N-representability conditions along a potential curve: starting from three C–H σ bonds of dimethylzinc with its C3–H9 bond stretched to 1.25 Å

We compare three geometries.
A. Dimethylzinc (C₂H₆Zn, SMILES C[Zn]C, with its heavy atoms numbered from the left), with its C3–H9 bond stretched from 1.09 to 1.25 Å. Bond lengths in Å: C3–H7, C3–H8 1.09.
B. Dimethylzinc, with its C3–H9 bond stretched from 1.09 to 1.80 Å. Bond lengths in Å: C3–H7, C3–H8 1.09.
C. Dimethylzinc, with its C3–H9 bond stretched from 1.09 to 2.65 Å. Bond lengths in Å: C3–H7, C3–H8 1.09.

We keep 6 electrons in 6 atom-centred combinations of RHF/def2-SVP orbitals, and freeze the other 42. They are 1 = sp(C3→H7), 2 = s(H7), 3 = sp(C3→H8), 4 = s(H8), 5 = sp(C3→H9), 6 = s(H9). At C, 5 = p(C3→H9).

H = Σ h_pq E_pq + ½ Σ (pq|rs)(E_pq E_rs − δ_qr E_ps), where E_pq = a_p†a_q + b_p†b_q, and a and b annihilate up and down electrons. Our bounds are for this finite model, defined by these rounded integrals, with h_pq = h_qp, (pq|rs) = (qp|rs) = (rs|pq) and all others zero. Repulsion integrals under 15 were replaced by their mean field. All energies are in millihartree. H leaves out the nuclear repulsion and the frozen electrons' energy, which change with the geometry, so only the gaps can be compared between geometries. Each integral is given at A/B/C.
h11 = −2778/−2672/−2574, h22 = −2141/−2093/−2039, h33 = −2778/−2672/−2574, h44 = −2141/−2093/−2039, h55 = −2760/−2540/−2413, h66 = −2054/−1770/−1430, h12 = −389/−401/−415, h13 = −114/−132/−132, h14 = −66/−55/−56, h15 = −86/−42/−4, h16 = −36/−12/−3, h23 = −66/−55/−56, h24 = −56/−58/−58, h25 = −54/2/25, h26 = −45/−24/−10, h34 = −389/−401/−415, h35 = −86/−42/−4, h36 = −36/−12/−3, h45 = −54/2/25, h46 = −45/−24/−10, h56 = −252/−66/28
(11|11) = 784/796/802, (11|22) = 495/500/502, (11|33) = 641/640/640, (11|44) = 379/378/378, (11|55) = 628/597/579, (11|66) = 350/275/203, (22|22) = 802/805/808, (22|33) = 379/378/378, (22|44) = 268/268/269, (22|55) = 376/368/364, (22|66) = 253/213/169, (33|33) = 784/796/802, (33|44) = 495/500/502, (33|55) = 628/597/579, (33|66) = 350/275/203, (44|44) = 802/805/808, (44|55) = 376/368/364, (44|66) = 253/213/169, (55|55) = 742/641/584, (55|66) = 449/335/238, (66|66) = 764/655/564
(12|12) = 16/16/16, (13|13) = 66/64/64, (15|15) = 64/61/59, (34|34) = 16/16/16, (35|35) = 64/61/59
(11|13) = 31/30/30, (11|14) = 19/20/20, (11|15) = 27/0/0, (11|34) = −24/−23/−22, (11|35) = −18/−18/−16, (11|45) = 15/0/0, (11|56) = −27/−31/−32, (22|12) = 25/25/26, (22|13) = 26/26/25, (22|15) = 21/0/0, (22|23) = −18/−21/−22, (22|25) = −20/−23/−24, (22|35) = −18/−17/−15, (33|12) = −24/−23/−22, (33|13) = 31/30/30, (33|15) = −18/−18/−16, (33|23) = 19/20/20, (33|25) = 15/0/0, (33|35) = 27/0/0, (33|56) = −27/−31/−32, (44|13) = 26/26/25, (44|14) = −18/−21/−22, (44|15) = −18/−17/−15, (44|34) = 25/25/26, (44|35) = 21/0/0, (44|45) = −20/−23/−24, (55|12) = −22/−15/0, (55|14) = 15/0/0, (55|15) = 32/27/17, (55|23) = 15/0/0, (55|25) = 17/0/0, (55|34) = −22/−15/0, (55|35) = 32/27/17, (55|45) = 17/0/0, (55|56) = 0/−20/−24, (66|13) = −16/0/0, (66|15) = 26/23/0, (66|35) = 26/23/0, (66|56) = 0/0/−16
(15|35) = 0/15/22

We want one set of conditions that bounds the energy E of the lowest singlet well at all three geometries. Which are needed where? The variational 2-RDM (two-electron reduced density matrix) lower bound, or bootstrap, is a semidefinite program. Its unknowns are the one- and two-body moments (expectation values), and it minimizes ⟨H⟩ under conditions that the true state meets. The moments that it finds, the minimizer, need not be those of any state. They can be taken real, and averaged over spin rotations. We start with the sum rules ⟨N⟩ = 6, ⟨E_pq N⟩ = 6⟨E_pq⟩ and ⟨S²⟩ = 0, and with ⟨O†O⟩ ≥ 0 for every O that removes two electrons (the P condition), adds two (Q) or moves one (G). At each step we try further conditions, going on to larger ones, up to a limit, if none gains much. We shortlist them by their results, and from that list keep the cheapest that lowers the largest gap at least nine tenths as much as the best.

For orbital 1, say, α1 = a1†a1, β1 = b1†b1, α1′ = 1 − α1, n1 = E11, m1 = 2 − n1, q1 = n1 − 1, S1 is its spin, and s1 projects on single occupation. Numbers are computed in floating point unless they are called proved. Proved bounds are rounded outwards. Unproved energies and gains can be off by 1 in their last digit, as we round them so that they add up. Working uses the printed numbers, an expectation value given without working uses the unrounded moments, and a 0 may be a small number rounded.

The upper bounds come from trial states. Their main configurations are given as the number of electrons in each orbital, with their weights rounded down.
At A, the lowest singlet eigenvector is at −10314.030, with 111111 20.9%, 112011 9.0%, 201111 9.0%, 111120 7.2%, 021111 5.8%, 110211 5.8%.
At B, the lowest singlet eigenvector is at −9609.789, with 111111 24.9%, 112011 10.5%, 201111 10.5%, 021111 7.1%, 110211 7.1%, 111102 5.1%.
At C, the lowest singlet eigenvector is at −9066.974, with 111111 30.0%, 112011 12.1%, 201111 12.1%, 021111 8.8%, 110211 8.8%, 202011 4.4%.

Step 1. P, Q and G leave gaps of 3.820, 4.700 and 6.649.

We look at A. We show a few of the moments, rounded, in units of 10⁻⁴. We mostly pick ones that differ a lot from the trial state's, or that a test below depends on.
moment | meaning | trial state | minimizer
S1·S5 | spin correlation of sp(C3→H7) and sp(C3→H9) | 143 | 170
S2·S5 | spin correlation of s(H7) and sp(C3→H9) | −151 | −170
S2·S6 | spin correlation of s(H7) and s(H9) | 143 | 169
S3·S5 | spin correlation of sp(C3→H8) and sp(C3→H9) | 143 | 170
S5·S6 | spin correlation of sp(C3→H9) and s(H9) | −4599 | −4657
E51² | a pair from sp(C3→H7) to sp(C3→H9) | −58 | −94
E53² | a pair from sp(C3→H8) to sp(C3→H9) | −58 | −94
Against the trial state, the minimizer changes the terms of H that move no electrons by −6.33. Among the others, it saves most on moving a pair from sp(C3→H7) to sp(C3→H9) (−0.24), then a pair from sp(C3→H8) to sp(C3→H9) (−0.24), then a pair from sp(C3→H7) to sp(C3→H8) (−0.18).

To find the numbered tests, we scan thousands of simple inequalities at the minimizer, and pick a few that it breaks, favouring short ones with a large estimated gain.

Erdahl's T2 condition is ⟨O†O + OO†⟩ ≥ 0 for any sum O of products of a creator followed by two annihilators. The three-body terms cancel.
(1) This tests the amplitude for moving two electrons from s(H7) and sp(C3→H9) to sp(C3→H7) and s(H9) with the T2 operators u = b5†a5a6, v = b1†a2a5 and w = b2†a2a6, writing (u,v) for ⟨u†v + vu†⟩.
(u,u) = ⟨α5β5′α6 + α5′β5α6′⟩ = ⟨½ s5 + ⅔ S5·S6⟩ = ½(6210) + ⅔(−4657) ≈ 0.3
(v,v) = ⟨β1′α2α5 + β1α2′α5′⟩ = ⟨¼ − ¼ q1q2 − ¼ q1q5 + ¼ q2q5 + ⅓ S1·S2 + ⅓ S1·S5 + ⅓ S2·S5⟩ = 2500 − ¼(−4112) − ¼(−167) + ¼(165) + ⅓(−4408) + ⅓(170) + ⅓(−170) ≈ 2142
(w,w) = ⟨α2β2′α6 + α2′β2α6′⟩ = ⟨½ s2 + ⅔ S2·S6⟩ = ½(5883) + ⅔(169) ≈ 3054
(u,v) = ⟨a6†b1†b5a2⟩ = ⟨⅙ E12E65 + ⅓ E62E15⟩ = ⅙(9813) + ⅓(−4687) ≈ 73
(u,w) = ⟨−a2†b5†b2a5⟩ = ⟨⅔ S2·S5⟩ = ⅔(−170) ≈ −113
(v,w) = ⟨−a6†b1†b2a5⟩ = ⟨−⅓ E12E65 − ⅙ E62E15⟩ = −⅓(9813) − ⅙(−4687) ≈ −2490
For O = 8u + v + w, (O,O) = 64(0.3) + 2142 + 3054 + 16(73) + 16(−113) + 2(−2490) ≈ −405, which is impossible. The trial state gives 390.

We look at B.
moment | meaning | trial state | minimizer
S1·S5 | spin correlation of sp(C3→H7) and sp(C3→H9) | 199 | 277
S3·S5 | spin correlation of sp(C3→H8) and sp(C3→H9) | 199 | 277
S5·S6 | spin correlation of sp(C3→H9) and s(H9) | −5451 | −5520
E31 | an electron from sp(C3→H7) to sp(C3→H8) | −163 | −175
E31² | a pair from sp(C3→H7) to sp(C3→H8) | −52 | −90
Against the trial state, the minimizer changes the terms of H that move no electrons by −8.65. Among the others, it saves most on moving an electron from sp(C3→H7) to sp(C3→H8) (−0.32), then a pair from sp(C3→H7) to sp(C3→H8) (−0.24), then a pair from sp(C3→H7) to s(H7) (−0.10).

(2) This tests the spins and occupations of s(H7), sp(C3→H9) and s(H9) with the T2 operators u = b5†a5a6, v = b2†a2a6 and w = b3†a3a6.
(u,u) = ⟨α5β5′α6 + α5′β5α6′⟩ = ⟨½ s5 + ⅔ S5·S6⟩ = ½(7361) + ⅔(−5520) = 0.5
(v,v) = ⟨α2β2′α6 + α2′β2α6′⟩ = ⟨½ s2 + ⅔ S2·S6⟩ = ½(5890) + ⅔(270) = 3125
(w,w) = ⟨α3β3′α6 + α3′β3α6′⟩ = ⟨½ s3 + ⅔ S3·S6⟩ = ½(5882) + ⅔(−280) ≈ 2754
(u,v) = ⟨−a2†b5†b2a5⟩ = ⟨⅔ S2·S5⟩ = ⅔(−277) ≈ −185
(u,w) = ⟨−a3†b5†b3a5⟩ = ⟨⅔ S3·S5⟩ = ⅔(277) ≈ 185
(v,w) = ⟨−a2†b3†b2a3⟩ = ⟨⅔ S2·S3⟩ = ⅔(−146) ≈ −97
For O = 18u + v − w, (O,O) = 324(0.5) + 3125 + 2754 + 36(−185) − 36(185) − 2(−97) = −7085, which is impossible. The trial state gives 2058.

We look at C.
moment | meaning | trial state | minimizer
S1·S2 | spin correlation of sp(C3→H7) and s(H7) | −4342 | −4436
S1·S5 | spin correlation of sp(C3→H7) and p(C3→H9) | 271 | 399
S1·S6 | spin correlation of sp(C3→H7) and s(H9) | −296 | −408
S3·S5 | spin correlation of sp(C3→H8) and p(C3→H9) | 271 | 399
E65 | an electron from p(C3→H9) to s(H9) | 6197 | 6116
Against the trial state, the minimizer changes the terms of H that move no electrons by −10.72. Among the others, it saves most on moving an electron from p(C3→H9) to s(H9) (−0.76), then an electron from sp(C3→H7) to sp(C3→H8) (−0.65).

(3) This tests the spins and occupations of sp(C3→H7), s(H7) and s(H9) with the T2 operators u = b1†a1a2 and v = b6†a2a6.
(u,u) = ⟨α1β1′α2 + α1′β1α2′⟩ = ⟨½ s1 + ⅔ S1·S2⟩ = ½(5924) + ⅔(−4436) ≈ 4.7
(v,v) = ⟨α2α6β6′ + α2′α6′β6⟩ = ⟨½ s6 + ⅔ S2·S6⟩ = ½(8801) + ⅔(384) = 4656.5
(u,v) = ⟨a1†b6†b1a6⟩ = ⟨−⅔ S1·S6⟩ = −⅔(−408) = 272
For O = 18u − v, (O,O) = 324(4.7) + 4656.5 − 36(272) ≈ −3613, which is impossible. The trial state gives 4422. Mixing in 3613/8035 ≈ 45% of the trial state would repair it, so alone it can close at most that much of the gap.

T2′ extends T2 by letting each of its two squares add its own single annihilators, on any of the same orbitals, to O.
(4) This tests the amplitude for moving an electron from s(H7) to p(C3→H9) with the T2′ operators u = E51a2, v = E52a1 and w = m2a1.
(u,u) = ⟨½ + ½ q1q2 − ½ q1q5 − ½ q2q5 − 2 S1·S5⟩ = 2186
(v,v) = ⟨½ + ½ q1q2 − ½ q1q5 − ½ q2q5 − 2 S2·S5⟩ = 3786
(w,w) = ⟨2 − 2 q2 − s2⟩ = 15638
(u,v) = ⟨−¼ − ¼ q1q2 + ¼ q1q5 + ¼ q2q5 − S1·S2 + S1·S5 + S2·S5⟩ = 2942
(u,w) = ⟨−½ E52m2 + ½ E12E51⟩ = 286
(v,w) = ⟨½ E52 + E52m2 + ½ E52q1⟩ = −500
For O = 19u − 15v − w, (O,O) = 361(2186) + 225(3786) + 15638 − 570(2942) − 38(286) + 30(−500) = −46174, which is impossible. The trial state gives 19794.

T1 is like T2, but for products of three annihilators. Braces limit O to some orbitals. Three sets in braces give the orbitals for each of O's three factors. Doublet or quartet limits O to that spin. We can ask that a few orbitals have a positive reduced density matrix, with only the electron numbers and spins that the other orbitals can complete. Its higher moments are new unknowns, shared with any other condition on those orbitals.
A condition's cost is its number of Lagrange multipliers: one for an equation or inequality, and r(r + 1)/2 for each spin block with r rows, which makes 2034 for P, Q and G. Its gain is the rise in the bound when we add it and solve again.
To search for good orbitals for a type of condition, we estimate the gains of many choices at one geometry, solve with up to three of the most promising, and list the best at that geometry. Other candidates may just take the orbitals of a numbered test. In all we solve with 20 conditions, and list 12.
condition | cost | gain at A | gain at B | gain at C | largest gap
(3) alone | 1 | 0.001 | 0.132 | 0.272 | 6.377
(1) with any coefficients | 6 | 0.232 | 0.148 | 0.216 | 6.433
(2) with any coefficients | 6 | 0.343 | 0.373 | 0.691 | 5.958
density matrix of {1,2} | 15 | 0.000 | 0.000 | 0.000 | 6.649
T1 on {3,4,5} | 37 | 0.066 | 0.260 | 0.686 | 5.963
T1 on {1,2,5} | 37 | 0.066 | 0.260 | 0.686 | 5.963
T2 on {1,6}†{2}{1,6} | 46 | 0.062 | 0.199 | 0.295 | 6.354
quartet T1 on {1,3,4,5,6} | 55 | 0.063 | 0.058 | 0.198 | 6.451
density matrix of {1,2,5} | 105 | 0.312 | 0.516 | 0.964 | 5.685
(4) for every choice of orbitals | 120 | 0.000 | 0.108 | 0.671 | 5.978
T1 on {1,5}{2,6}{1,2,5,6} | 146 | 0.822 | 0.827 | 1.207 | 5.442
T1 on {5,6}{1,2,5}{2,5,6} | 146 | 0.823 | 0.829 | 1.291 | 5.358
We keep T1 on {5,6}{1,2,5}{2,5,6}, and the gaps become 2.997, 3.871 and 5.358.

Step 2. The largest gap is at C.
moment | meaning | trial state | minimizer
S3·S4 | spin correlation of sp(C3→H8) and s(H8) | −4342 | −4438
S3·S5 | spin correlation of sp(C3→H8) and p(C3→H9) | 271 | 382
S4·S6 | spin correlation of s(H8) and s(H9) | 261 | 371
E31 | an electron from sp(C3→H7) to sp(C3→H8) | −94 | −136
E65 | an electron from p(C3→H9) to s(H9) | 6197 | 6154

(5) This tests the amplitude for moving an electron from sp(C3→H7) to sp(C3→H8) with the T2 operators u = E53a4, v = E54a3 and w = E51a4.
(u,u) = ⟨½ + ½ q3q4 − ½ q3q5 − ½ q4q5 − 2 S3·S5⟩ = 2219
(v,v) = ⟨½ + ½ q3q4 − ½ q3q5 − ½ q4q5 − 2 S4·S5⟩ = 3757
(w,w) = ⟨½ + ½ q1q4 − ½ q1q5 − ½ q4q5 − 2 S1·S5⟩ = 4487
(u,v) = ⟨−¼ − ¼ q3q4 + ¼ q3q5 + ¼ q4q5 − S3·S4 + S3·S5 + S4·S5⟩ = 2941
(u,w) = ⟨½ E31 + ½ E31q4 + E51E35⟩ = −303
(v,w) = ⟨½ E41E34 − ½ E51E35⟩ = 137
For O = 10u − 8v + w, (O,O) = 100(2219) + 64(3757) + 4487 − 160(2941) + 20(−303) − 16(137) = −11977, which is impossible. The trial state gives 10864.

(6) This tests the spins and occupations of sp(C3→H8), s(H8) and p(C3→H9) with the T2 operators u = b3†a3a4 and v = b5†a4a5.
(u,u) = ⟨α3β3′α4 + α3′β3α4′⟩ = ⟨½ s3 + ⅔ S3·S4⟩ = ½(5925) + ⅔(−4438) ≈ 3.8
(v,v) = ⟨α4α5β5′ + α4′α5′β5⟩ = ⟨½ s5 + ⅔ S4·S5⟩ = ½(8739) + ⅔(−387) = 4111.5
(u,v) = ⟨a3†b5†b3a5⟩ = ⟨−⅔ S3·S5⟩ = −⅔(382) ≈ −255
For O = 19u + v, (O,O) = 361(3.8) + 4111.5 + 38(−255) ≈ −4207, which is impossible. The trial state gives 5082.

We solve with 21 conditions, and list 10.
condition | cost | gain at A | gain at B | gain at C | largest gap
(6) with any coefficients | 3 | 0.032 | 0.166 | 0.210 | 5.148
T2 on {5}†{4}{1,3} | 13 | 0.009 | 0.099 | 0.331 | 5.027
T1 on {3,4,5} | 37 | 0.050 | 0.251 | 0.560 | 4.798
T1 on {4}{1,3}{5,6} | 46 | 0.105 | 0.279 | 0.772 | 4.586
density matrix of {2,3,4} | 105 | 0.336 | 0.250 | 0.130 | 5.228
density matrix of {3,4,5} | 105 | 0.297 | 0.576 | 0.781 | 4.577
T2 on {3,4,5}†{4}{1,3,4} | 141 | 0.020 | 0.218 | 0.645 | 4.713
T1 on {3,4,5,6} | 220 | 0.668 | 0.812 | 1.072 | 4.286
T1 on {5,6}{4,5,6}{1,3,5,6} | 281 | 0.487 | 0.915 | 1.395 | 3.963
quartet T2 on {1,3,4,5}†{3,5,6}{4,5,6} | 300 | 0.614 | 0.886 | 1.213 | 4.145
We keep T1 on {5,6}{4,5,6}{1,3,5,6}, and the gaps become 2.510, 2.956 and 3.963.

Step 3. The largest gap is at C. The unit is now 10⁻⁵.
moment | meaning | trial state | minimizer
S3·S6 | spin correlation of sp(C3→H8) and s(H9) | −2965 | −3413
S4·S5 | spin correlation of s(H8) and p(C3→H9) | −2917 | −3378
E42 | an electron from s(H7) to s(H8) | 1209 | 1632
E65 | an electron from p(C3→H9) to s(H9) | 61974 | 61755
E41E32 | electrons from sp(C3→H7) to s(H8) and from s(H7) to sp(C3→H8) | 811 | 1497

(7) This tests the amplitude for moving two electrons from sp(C3→H7) and s(H7) to sp(C3→H8) and s(H8) with the T2 operators u = b6†a1a2, v = b6†a3a4 and w = b6†a5a6.
(u,u) = ⟨α1α2β6′ + α1′α2′β6⟩ = ⟨¼ + ¼ q1q2 − ¼ q1q6 − ¼ q2q6 + ⅓ S1·S2 + ⅓ S1·S6 + ⅓ S2·S6⟩ = 28
(v,v) = ⟨α3α4β6′ + α3′α4′β6⟩ = ⟨¼ + ¼ q3q4 − ¼ q3q6 − ¼ q4q6 + ⅓ S3·S4 + ⅓ S3·S6 + ⅓ S4·S6⟩ = 24
(w,w) = ⟨α5α6β6′ + α5′α6′β6⟩ = ⟨½ s6 + ⅔ S5·S6⟩ = 550
(u,v) = ⟨a3†a4†a2a1⟩ = ⟨⅙ E31E42 − ⅙ E41E32⟩ = −55
(u,w) = ⟨a5†a6†a2a1⟩ = ⟨⅙ E51E62 − ⅙ E61E52⟩ = −38
(v,w) = ⟨a5†a6†a4a3⟩ = ⟨⅙ E53E64 − ⅙ E63E54⟩ = −35
For O = 6u + 6v + w, (O,O) = 36(28) + 36(24) + 550 + 72(−55) + 12(−38) + 12(−35) = −2414, which is impossible. The trial state gives 1047.

We solve with 27 conditions, and list 11.
condition | cost | gain at A | gain at B | gain at C | largest gap
(7) with any coefficients | 6 | 0.002 | 0.019 | 0.059 | 3.904
quartet T2 on {1,2,5,6}†{1,5}{2,5} | 78 | 0.031 | 0.021 | 0.054 | 3.909
T1 on {5}{1,3}{2,4,6} | 99 | 0.003 | 0.062 | 0.211 | 3.752
density matrix of {3,4,5} | 105 | 0.094 | 0.058 | 0.077 | 3.886
quartet T1 | 210 | 0.157 | 0.239 | 0.289 | 3.674
T2 on {1,2,4}†{3,4}{3,4,5} | 345 | 0.211 | 0.194 | 0.133 | 3.830
quartet T2 on {1,3,6}†{2,3,4}{1,3,4,6} | 378 | 0.551 | 0.216 | 0.080 | 3.883
T1 on {1,3}{1,2,3,4}{2,3,4,5} | 510 | 0.796 | 0.763 | 1.152 | 2.811
T2 on {1,2,3,4,5}†{3}{2,3,4,5} | 750 | 0.371 | 0.307 | 0.213 | 3.750
density matrix of {1,2,3,4} | 860 | 1.073 | 1.131 | 1.335 | 2.628
T1 on {1,2,3,4,5} | 875 | 0.919 | 1.009 | 1.552 | 2.411
We keep T1 on {1,2,3,4,5}, and the gaps become 1.591, 1.947 and 2.411.

Step 4. The largest gap is at C. The unit is now 10⁻⁴.
moment | meaning | trial state | minimizer
S3·S5 | spin correlation of sp(C3→H8) and p(C3→H9) | 271 | 302
S3·S6 | spin correlation of sp(C3→H8) and s(H9) | −296 | −328
S4·S5 | spin correlation of s(H8) and p(C3→H9) | −292 | −324
E31 | an electron from sp(C3→H7) to sp(C3→H8) | −94 | −86
E65 | an electron from p(C3→H9) to s(H9) | 6197 | 6214

We solve with 14 conditions, and list 6.
condition | cost | gain at A | gain at B | gain at C | largest gap
quartet T2 on {2,4,6}†{3,5,6}{4,5,6} | 171 | 0.004 | 0.006 | 0.014 | 2.397
quartet T1 | 210 | 0.063 | 0.069 | 0.054 | 2.357
T2 on {1,2,3,5,6}†{6}{1,3,5,6} | 750 | 0.002 | 0.033 | 0.099 | 2.312
T2 on {3,4,6}†{3,5}{3,4,5,6} | 786 | 0.007 | 0.041 | 0.053 | 2.358
density matrix of {3,4,5,6} | 860 | 0.301 | 0.254 | 0.295 | 2.116
density matrix of {1,3,5,6} | 860 | 0.427 | 0.835 | 1.305 | 1.164
We keep the density matrix of {1,3,5,6}, and the gaps become 1.164, 1.112 and 1.106.

Step 5. The largest gap is at A.
moment | meaning | trial state | minimizer
S1·S3 | spin correlation of sp(C3→H7) and sp(C3→H8) | 122 | 141
S1·S4 | spin correlation of sp(C3→H7) and s(H8) | −131 | −150
S2·S3 | spin correlation of s(H7) and sp(C3→H8) | −131 | −150
E51² | a pair from sp(C3→H7) to sp(C3→H9) | −58 | −86
E53² | a pair from sp(C3→H8) to sp(C3→H9) | −58 | −88

We solve with 20 conditions, and list 10.
condition | cost | gain at A | gain at B | gain at C | largest gap
T2 on {1,2,3,4,5,6}†{3}{3,4} | 192 | 0.014 | 0.001 | 0.002 | 1.150
quartet T1 | 210 | 0.114 | 0.040 | 0.027 | 1.079
quartet T2 on {1,2,3,4,5,6}†{3,5,6}{4,5,6} | 666 | 0.023 | 0.022 | 0.006 | 1.141
quartet T2 on {2,4,5,6}†{1,3,4,5}{2,3,4,5} | 820 | 0.038 | 0.008 | 0.024 | 1.126
density matrix of {1,2,3,4} | 860 | 0.357 | 0.454 | 0.525 | 0.807
T1 on {1,2,4,5,6} | 875 | 0.116 | 0.047 | 0.029 | 1.077
quartet T2 on {1,2,3,4,5,6}†{1,4,5,6}{2,4,5,6} | 1830 | 0.197 | 0.093 | 0.033 | 1.073
all of T1 | 2695 | 0.693 | 0.524 | 0.379 | 0.727
T2′ on {2,3,4,5} | 2928 | 0.062 | 0.037 | 0.004 | 1.102
T2′ on {1,2,4,5,6}†{1,3,5}{2,4,5} | 5573 | 0.599 | 0.515 | 0.263 | 0.843
We keep all of T1, and the gaps become 0.471, 0.588 and 0.727.

The non-parallelity error, the largest gap less the smallest, has gone from 2.829 to 0.256. For comparison, P, Q and G would leave 0.544, 0.963 and 1.435 with all of T1 at a cost of 2695, or 0.045, 0.077 and 0.093 with all of T2′ at a cost of 30201.

For the conditions that we kept, the Lagrange multipliers write H as a constant plus terms with nonnegative expectation values (a sum-of-squares certificate, too long to print). Rounding them and the trial states, checking in exact arithmetic and rounding the result outwards proves −10314.502 ≤ E(A) ≤ −10314.030, −9610.378 ≤ E(B) ≤ −9609.788 and −9067.702 ≤ E(C) ≤ −9066.974.
Evaluating the certificate in the trial state shows where the remaining gap at C is, rounded so as to add up: 0.006 in P, 0.015 in Q, 0.235 in G, 0.040 in the density matrix of {1,3,5,6} and 0.431 in all of T1. The other conditions have under 0.001 each.